Charge transfer with three strictly correlated electrons on 9 sites of a triangular lattice

A finite lattice model has three electrons, at most one per site. Along two unit vectors at 60°, the sites are A (4,0), B (3,1), C (3,2), D (4,2), E (1,3), F (2,3), G (1,4), H (2,4), J (0,5):

     A
    B
     C D
  E F
   G H
  J

The softened Coulomb pair energy 120/(r + 1) is rounded to w = 60, 44, 40, 33, 30, 27, 26, 21 at squared distances r² = 1, 3, 4, 7, 9, 12, 13, 21. For 0 ≤ x ≤ 0.4 the mean occupations are ρ = A 1 − x, B 0.5, C 0.3, D 0.4 − x, E 0.1 + x, F 0.2, G 0.2, H 0.2, J 0.1 + x. A plan is a mixture of configurations (lists of occupied sites) with these means, and V(x) is the least mean repulsion of any plan.

The pair energies are
   B  C  D  E  F  G  H  J
A 60 44 40 30 33 26 27 21
B    60 44 40 44 33 33 26
C       60 44 60 40 44 30
D          33 44 33 40 26
E             60 60 44 44
F                60 60 40
G                   60 60
H                      44

Lower bounds. For a potential u on the sites, let c be the least of repulsion minus summed u over the 84 configurations. Averaging over a plan gives V(x) ≥ c + Σ u_i ρ_i(x), a line of slope u_E + u_J − u_A − u_D. Each u below is optimal at the stated x, and a configuration that attains c is in brackets.
1. At x = 0, u = (49, 60, 51, 40, 19, 33, 15, 16, 0) has c = 144 − 149 = −5 (ABD) and Σuρ = 125 − 70x, so V ≥ 120 − 70x.
2. At x = 0.4, u = (17, 33, 24, 7, 23, 23, 15, 7, 0) has c = 119 − 65 = 54 (ABG) and Σuρ = 54.8 − x, so V ≥ 108.8 − x.
3. Lines 1 and 2 cross at x ≈ 0.16, where u = (29, 43, 34, 19, 23, 33, 15, 16, 0) has c = 137 − 105 = 32 (ABF) and Σuρ = 83.4 − 25x, so V ≥ 115.4 − 25x.
4. Lines 1 and 3 cross at x ≈ 0.10, where u = (29, 43, 34, 20, 22, 33, 15, 16, 0) has c = 137 − 105 = 32 (ABF) and Σuρ = 83.7 − 27x, so V ≥ 115.7 − 27x.
5. Lines 2 and 3 cross at x ≈ 0.28, where u = (26, 42, 33, 16, 23, 32, 15, 16, 0) has c = 119 − 83 = 36 (ABG) and Σuρ = 78.2 − 19x, so V ≥ 114.2 − 19x.

Upper bounds. At both ends, and wherever the highest line changes, a plan attains it:
x = 0: 0.2 ABD + 0.2 ABH + 0.2 ACG + 0.1 ABF + 0.1 ACJ + 0.1 ADE + 0.1 ADF costs 0.2·144 + 0.2·120 + 0.2·110 + 0.1·137 + 0.1·95 + 0.1·103 + 0.1·117 = 120.
Lines 1 and 4, x = 4.3/43 = 0.1: 0.2 ABF + 0.2 ABH + 0.2 ACJ + 0.2 ADE + 0.1 ACG + 0.1 BDG costs 0.2·137 + 0.2·120 + 0.2·95 + 0.2·103 + 0.1·110 + 0.1·110 = 113.
Lines 4 and 3, x = 0.3/2 = 0.15: 0.2 ABH + 0.15 ACG + 0.15 ACJ + 0.15 BDE + 0.1 ABF + 0.1 ADE + 0.1 AFJ + 0.05 ABG costs 0.2·120 + 0.15·110 + 0.15·95 + 0.15·117 + 0.1·137 + 0.1·103 + 0.1·94 + 0.05·119 = 111.65.
Lines 3 and 5, x = 1.2/6 = 0.2: 0.2 ABH + 0.2 AFJ + 0.2 BDE + 0.1 ABG + 0.1 ACE + 0.1 ACG + 0.1 ACJ costs 0.2·120 + 0.2·94 + 0.2·117 + 0.1·119 + 0.1·118 + 0.1·110 + 0.1·95 = 110.4.
Lines 5 and 2, x = 5.4/18 = 0.3: 0.2 ABG + 0.2 ACJ + 0.2 AFJ + 0.2 BEH + 0.1 ACE + 0.1 BDE costs 0.2·119 + 0.2·95 + 0.2·94 + 0.2·117 + 0.1·118 + 0.1·117 = 108.5.
x = 0.4: 0.2 AFJ + 0.2 BEH + 0.2 BEJ + 0.1 ABG + 0.1 ACE + 0.1 ACG + 0.1 ACJ costs 0.2·94 + 0.2·117 + 0.2·110 + 0.1·119 + 0.1·118 + 0.1·110 + 0.1·95 = 108.4.
Mixing neighbouring plans attains it in between, so V is exact throughout. Its greatest sag below its end-to-end chord is 4.1, and relative to that the largest gap was 66% with 2 lines and 11% with 3 or 4.

At a kink two potentials are optimal, so their difference stops a combination of counts n from fluctuating:
x | slope | in every optimal plan
0.1 | −70 → −27 | 3n(E) − 17n(BC) − 20n(AD) = −37, and also n(BCE) = 1
0.15 | −27 → −25 | n(E) − n(D) = 0
0.2 | −25 → −19 | 3n(AD) + n(BCF) = 4
0.3 | −19 → −1 | n(EGJ) = 1
For any bias b between −70 and −27, V(x) − bx is least at x = 0.1.